Particular solutions in a convex heptagon

The vertices are A(4, 0), B(9, 0), C(10, 3), D(8, 6), E(5, 7), F(0, 2) and G(1, 1), anticlockwise. Enclose the lowest eigenvalues of the continuum −∇² with hard walls.

Bounds are rounded outwards (lower ones down, upper ones up), and the relative error ε is rounded up.

In polar coordinates about a corner, with θ = 0 on the next side and continuous across the polygon, write [ν] = J_ν(0.657r) sin νθ. If ν is a multiple of 180°/angle, this vanishes on both adjacent sides. The sum u of the terms below solves −∇²u = 0.657²u exactly, and is fitted to be small on the walls. Every fit starts from an accurate finite-element estimate of the level.

corner | angle | terms | r, θ at (5.5, 3) | value there
A | 161.57° | 1.31[1.114] − 4.38[2.228] − 1.07[3.342] | 3.354, 63.4° | −0.1658
B | 108.43° | 3.06[1.660] − 4.55[3.320] | 4.610, 67.8° | 2.1862
C | 127.87° | 1.2[1.408] − 1.12[2.815] | 4.500, 56.3° | 0.4167
D | 142.13° | 1.38[1.266] − 5.91[2.533] − 5.6[3.799] | 3.905, 68.6° | 1.0680
E | 116.57° | −0.5[1.544] − 1.89[3.088] | 4.031, 52.1° | −0.3951
F | 90° | −4.5[2] − 4.54[4] | 5.590, 55.3° | −1.1329
G | 153.43° | 0.66[1.173] − 1.54[2.346] − 3.5[3.519] | 4.924, 42.4° | −0.9755

side | u at its midpoint, corner by corner | proved bound on its size along the side
AB | 0.773 + 2.316 − 0.023 − 2.305 − 0.746 = 0.015 | 0.023
BC | −1.3602 + 0.8914 + 0.7919 + 0.9652 − 1.2813 = 0.0070 | 0.019
CD | −1.828 − 0.168 + 0.305 + 2.391 − 0.692 = 0.008 | 0.031
DE | −0.449 − 1.322 − 0.097 + 1.223 + 0.656 = 0.011 | 0.030
EF | 2.174 + 1.150 − 0.518 − 3.743 + 0.922 = −0.015 | 0.028
FG | 0.3349 + 0.5031 − 0.3693 − 0.2259 − 0.2352 = 0.0076 | 0.0091
GA | 0.535 − 0.133 + 1.180 − 0.765 − 0.816 = 0.001 | 0.025

On the disc of radius 3 about (5.5, 3), the angular mean of u is 1.002 J₀(0.657r), whose square integrates to 1.002²π×3²(J₀² + J₁²), with J₀ = 0.241 and J₁ = 0.578 at the rim. So ‖u‖ ≥ 3.33. Then ε = (wall maximum)√area/‖u‖ ≤ 0.031√46.5/3.33 ≤ 0.064, and Moler–Payne puts a level between 0.657²/(1 ± ε), in [0.405, 0.462]. It is λ₁, since finite elements prove λ₂ ≥ 0.937. Longer sums, with the wavenumber refitted, give:

terms | relative error ε | lower | upper | time
24 | 0.0074 | 0.4294 | 0.4359 | 0.3 s
32 | 0.00035 | 0.43254 | 0.43286 | 0.4 s
40 | 4.6×10⁻⁵ | 0.432679 | 0.432720 | 0.4 s
48 | 8.7×10⁻⁶ | 0.4326955 | 0.4327032 | 0.5 s

With one corner left out and all 40 terms placed at the others, ε is 0.018 without D (ν = 1.266), 0.017 without A (ν = 1.114), 0.012 without C (ν = 1.408), 0.0091 without E (ν = 1.544), 0.0052 without G (ν = 1.173), 0.0033 without B (ν = 1.660) and 6.6×10⁻⁵ without F (ν = 2).

Higher levels are enclosed in the same way, and numbered by finite-element bounds on their neighbours.

level | the one before ≤ | the next ≥ | ε, 48 terms | enclosure
2 | 0.433 | 1.17 | 4.6×10⁻⁵ | 0.945136 to 0.945224
3 | 0.946 | 1.63 | 5.4×10⁻⁵ | 1.18381 to 1.18395
4 | 1.19 | 1.93 | 7.4×10⁻⁵ | 1.65967 to 1.65993